Density-matrix bounds for trans-diazene (HNNH) as H1–N1–N2 bends, (8e, 8o)

The model geometry is planar C2h, with these bond lengths in Å: N1–N2 1.23; N1–H1, N2–H2 1.04. Angle: H1–N1–N2 107°. Dihedral: H1–N1–N2–H2 180°. From there the angle H1–N1–N2 is set to θ = 90°, 105°, 120°, 135°, 150°, 165° and 180°, the two arms turning rigidly in the molecular plane. At each point H is the Coulomb Hamiltonian of 8 electrons in the 8 natural orbitals of a ¹A′ CASSCF/cc-pVDZ solution, with 4 inner orbitals (4 a′) kept full. This finite model is defined by its integrals in double precision, and its lower bounds say nothing about the continuum.

Orbitals at 105° (Cs labels; main atomic weights):
1 (a′): σ(N1–N2); N1 2p 43%, N2 2p 41%
2 (a′): mixed; N2 2p 31%, N1 2p 27%, H2 1s 17%
3 (a′): σ(N–H, N–N); N1 2p 31%, N2 2p 29%, H1 1s 20%
4 (a″): π(N1–N2); N 2p 99%
5 (a″): π*(N1–N2); N 2p 99%
6 (a′): σ*(N1–N2, N2–H2); H2 1s 35%, N2 2s 22%, N2 2p 19%
7 (a′): σ*(N1–H1); H1 1s 43%, N1 2p 22%, N1 2s 16%
8 (a′): σ*(N1–N2, N2–H2); N2 2p 32%, N1 2p 28%, H2 1s 19%

E(θ) is H's lowest singlet eigenvalue, in millihartree (mEh) from −110.005 hartree. The correlation energy will mean its depth below the restricted Hartree–Fock solution of H that is reached from Φ, the closed-shell determinant of these orbitals with most weight in that state. How do the lower bounds hold up along this path, and do MP2 or coupled cluster fall below them?

Energy bounds are rounded outwards (lower ones down, upper ones up), and MP2, CCSD and CCSD(T) energies towards E. The bounds' gaps, and the percentages that follow, come from the printed numbers.

⟨H⟩ is linear in the one- and two-electron density matrices (the moments), so its minimum under conditions that every state obeys is a lower bound, here certified in interval arithmetic. The minimizing moments are called the optimum. With annihilators a, occupations n = a†a and their total N, ⟨B†B⟩ ≥ 0 for any linear combination B of monomials aa (D), a†a† (Q) or a†a (G). For aaa (T1) or a†aa (T2), the three-electron terms cancel in ⟨B†B + BB†⟩ ≥ 0. The moments are spin-invariant, and obey the sum rules ⟨X(N − 8)⟩ = ⟨XS_z⟩ = 0 for X = 1 or a†a.

Full CI gives the trial state Ψ (¹A′), which is numerically exact, so the gaps below are the lower bounds' own slack.
θ | natural occupations | weight of Φ | correlation energy | E ≤
90° | 1.98 1.98 1.97 1.92 0.08 0.03 0.02 0.02 | 0.93 | 137 | −122.447
105° | 1.98 1.98 1.97 1.92 0.08 0.03 0.02 0.02 | 0.93 | 136 | −135.359
120° | 1.98 1.98 1.97 1.92 0.08 0.03 0.02 0.02 | 0.93 | 135 | −127.619
135° | 1.98 1.98 1.97 1.92 0.08 0.03 0.02 0.02 | 0.93 | 135 | −105.315
150° | 1.98 1.98 1.97 1.92 0.08 0.03 0.02 0.02 | 0.92 | 135 | −75.638
165° | 1.98 1.98 1.97 1.92 0.08 0.03 0.03 0.02 | 0.92 | 134 | −48.424
180° | 1.98 1.98 1.97 1.91 0.09 0.03 0.02 0.02 | 0.93 | 131 | −36.734

Lower bounds, with each gap as a share of the correlation energy:
θ | DQ | DQG | DQG+T1 | DQG+T1+T2
90° | −945 (600%) | −133.32 (7.9%) | −125.93 (2.5%) | −122.946 (0.36%)
105° | −1024 (653%) | −146.68 (8.3%) | −138.77 (2.5%) | −135.839 (0.35%)
120° | −1070 (698%) | −139.55 (8.8%) | −131.09 (2.6%) | −128.093 (0.35%)
135° | −1088 (728%) | −117.69 (9.2%) | −108.90 (2.7%) | −105.794 (0.35%)
150° | −1076 (741%) | −88.25 (9.3%) | −79.32 (2.7%) | −76.122 (0.36%)
165° | −1023 (727%) | −61.27 (9.6%) | −52.17 (2.8%) | −48.900 (0.36%)
180° | −884 (647%) | −50.87 (11%) | −40.57 (2.9%) | −37.194 (0.35%)
mean seconds | 0.1 | 0.3 | 0.6 | 4.5

Next is the DQG optimum, uncertified. An eigenvalue is the least value of a condition's mean square over B with coefficients of norm 1 (– if above −10⁻⁵).
θ | DQG gap | largest difference from Ψ's occupations | T1 eigenvalue | T2 eigenvalue | gap closed by T1
90° | 10.873 | 0.011 | −0.0046 | −0.0072 | 68%
105° | 11.321 | 0.011 | −0.0047 | −0.0075 | 70%
120° | 11.931 | 0.011 | −0.0051 | −0.0081 | 71%
135° | 12.375 | 0.012 | −0.0055 | −0.0088 | 71%
150° | 12.612 | 0.012 | −0.0058 | −0.0095 | 71%
165° | 12.846 | 0.012 | −0.0059 | −0.0098 | 71%
180° | 14.136 | 0.011 | −0.0061 | −0.0088 | 73%

At 105°, Ψ has the leading weights |22220000⟩ 0.927, |22202000⟩ 0.030, |12211100⟩ 0.0038 (digits are occupations of that point's natural orbitals, in order). The DQG optimum violates T1, for example on orbitals 2 [mixed], 4 [π(N1–N2)] and 5 [π*(N1–N2)]. Take B₁ = a₄↑a₂↓a₂↑ and B₂ = a₅↓a₅↑a₄↑ (braces are anticommutators).
rounded mean of | Ψ | DQG
{B₁†, B₁} = n₂↑n₂↓n₄↑ + (1−n₂↑)(1−n₂↓)(1−n₄↑) = 1 − n₂↑ − n₂↓ − n₄↑ + n₂↑n₂↓ + n₂↑n₄↑ + n₂↓n₄↑ | 0.9447 | 0.9449
{B₂†, B₂} = n₄↑n₅↑n₅↓ + (1−n₄↑)(1−n₅↑)(1−n₅↓) | 0.0005 | 0.0003
{B₁†, B₂} = [n₄↑ + (1−n₄↑)]a†₂↑a†₂↓a₅↓a₅↑ = a†₂↑a†₂↓a₅↓a₅↑ | −0.0118 | −0.0384
In the last column the cross term's size exceeds the Cauchy–Schwarz limit √(0.9449×0.0003) = 0.0168. For B = B₁ + 16B₂, ⟨B†B + BB†⟩ = 0.9449 + 256×0.0003 − 32×0.0384 = −0.2071, against 0.6951 in Ψ. Alone, this 2×2 block gives E ≥ −146.65, closing 0.3% of the gap.

That optimum also violates T2, for example on orbitals 4 [π(N1–N2)], 5 [π*(N1–N2)] and 6, 8 [σ*(N1–N2, N2–H2)]. Take B₁ = a†₄↓a₈↑a₅↑ and B₂ = a†₆↓a₅↑a₄↑.
rounded mean of | Ψ | DQG
{B₁†, B₁} = (1−n₄↓)n₅↑n₈↑ + n₄↓(1−n₅↑)(1−n₈↑) = n₄↓ − n₄↓n₅↑ − n₄↓n₈↑ + n₅↑n₈↑ | 0.9466 | 0.9411
{B₂†, B₂} = n₄↑n₅↑(1−n₆↓) + (1−n₄↑)(1−n₅↑)n₆↓ | 0.0010 | −0.0001
{B₁†, B₂} = −[n₅↑ + (1−n₅↑)]a†₆↓a†₈↑a₄↓a₄↑ = −a†₆↓a†₈↑a₄↓a₄↑ | 0.0041 | 0.0203
The last column's −0.0001 for B₂ is already impossible, and the cross term makes it worse. For B = B₁ − 28B₂, ⟨B†B + BB†⟩ = 0.9411 − 784×0.0001 − 56×0.0203 = −0.2741, against 1.5010 in Ψ. Alone, this 2×2 block gains next to nothing.

At 180°, where the DQG gap is largest in mEh, Ψ has the leading weights |22220000⟩ 0.926, |22202000⟩ 0.033, |12211100⟩ 0.0039. The DQG optimum violates T1, for example on orbitals 1 [σ(N1–H1, N1–N2)], 4 [π(N1–N2)] and 5 [π*(N1–N2)]. For B = a₅↑a₄↑a₁↑, {B†, B} = n₁↑n₄↑n₅↑ + (1−n₁↑)(1−n₄↑)(1−n₅↑) = 1 − n₁↑ − n₄↑ − n₅↑ + n₁↑n₄↑ + n₁↑n₅↑ + n₄↑n₅↑ has the mean 0.0007 in Ψ, but −0.0013 in that optimum. Alone, this inequality gives E ≥ −50.73, closing 1.0% of the gap.

That optimum also violates T2, for example on orbitals 1 [σ(N1–H1, N1–N2)], 4 [π(N1–N2)] and 8 [σ*(N1–H1, N1–N2)]. Take B₁ = a†₁↓a₈↓a₄↑ and B₂ = a†₄↓a₈↓a₁↑.
rounded mean of | Ψ | DQG
{B₁†, B₁} = (1−n₁↓)n₄↑n₈↓ + n₁↓(1−n₄↑)(1−n₈↓) = n₁↓ − n₁↓n₄↑ − n₁↓n₈↓ + n₄↑n₈↓ | 0.0408 | 0.0442
{B₂†, B₂} = n₁↑(1−n₄↓)n₈↓ + (1−n₁↑)n₄↓(1−n₈↓) | 0.0035 | 0.0010
{B₁†, B₂} = −[n₈↓ + (1−n₈↓)]a†₄↑a†₄↓a₁↓a₁↑ = −a†₄↑a†₄↓a₁↓a₁↑ | −0.0050 | −0.0089
In the last column the cross term's size exceeds the Cauchy–Schwarz limit √(0.0442×0.0010) = 0.0066. For B = B₁ + 4B₂, ⟨B†B + BB†⟩ = 0.0442 + 16×0.0010 − 8×0.0089 = −0.0110, against 0.0568 in Ψ. Alone, this 2×2 block gains next to nothing.

MP2, CCSD (iterated from the CISD amplitudes) and CCSD(T) are floating-point values for the same H, on the restricted Hartree–Fock solution that Φ relaxes to.
θ | HOMO–LUMO gap (hartree) | MP2 | CCSD | CCSD(T)
90° | 0.77 | −101.6 | −121.43 | −121.69
105° | 0.77 | −113.3 | −134.41 | −134.66
120° | 0.76 | −104.6 | −126.68 | −126.95
135° | 0.76 | −81.5 | −104.35 | −104.65
150° | 0.76 | −51.4 | −74.62 | −74.98
165° | 0.75 | −24.7 | −47.35 | −47.75
180° | 0.75 | −12.9 | −35.67 | −36.09
All the values shown lie above the upper bounds, and so above E.

One point's lower bound and another's upper bound enclose E(180°) − E(105°), which the trial energies put at 98.625.
conditions | at least | at most | width over that
DQG | −50.87 − (−135.359) = 84.489 | −36.734 − (−146.68) = 109.946 | 26%
DQG+T1 | −40.57 − (−135.359) = 94.789 | −36.734 − (−138.77) = 102.036 | 7.3%
DQG+T1+T2 | −37.194 − (−135.359) = 98.165 | −36.734 − (−135.839) = 99.105 | 0.95%
DQG+T1 proves that 105° is the lowest of these points in this orbital space, whereas DQG cannot rule out 120°.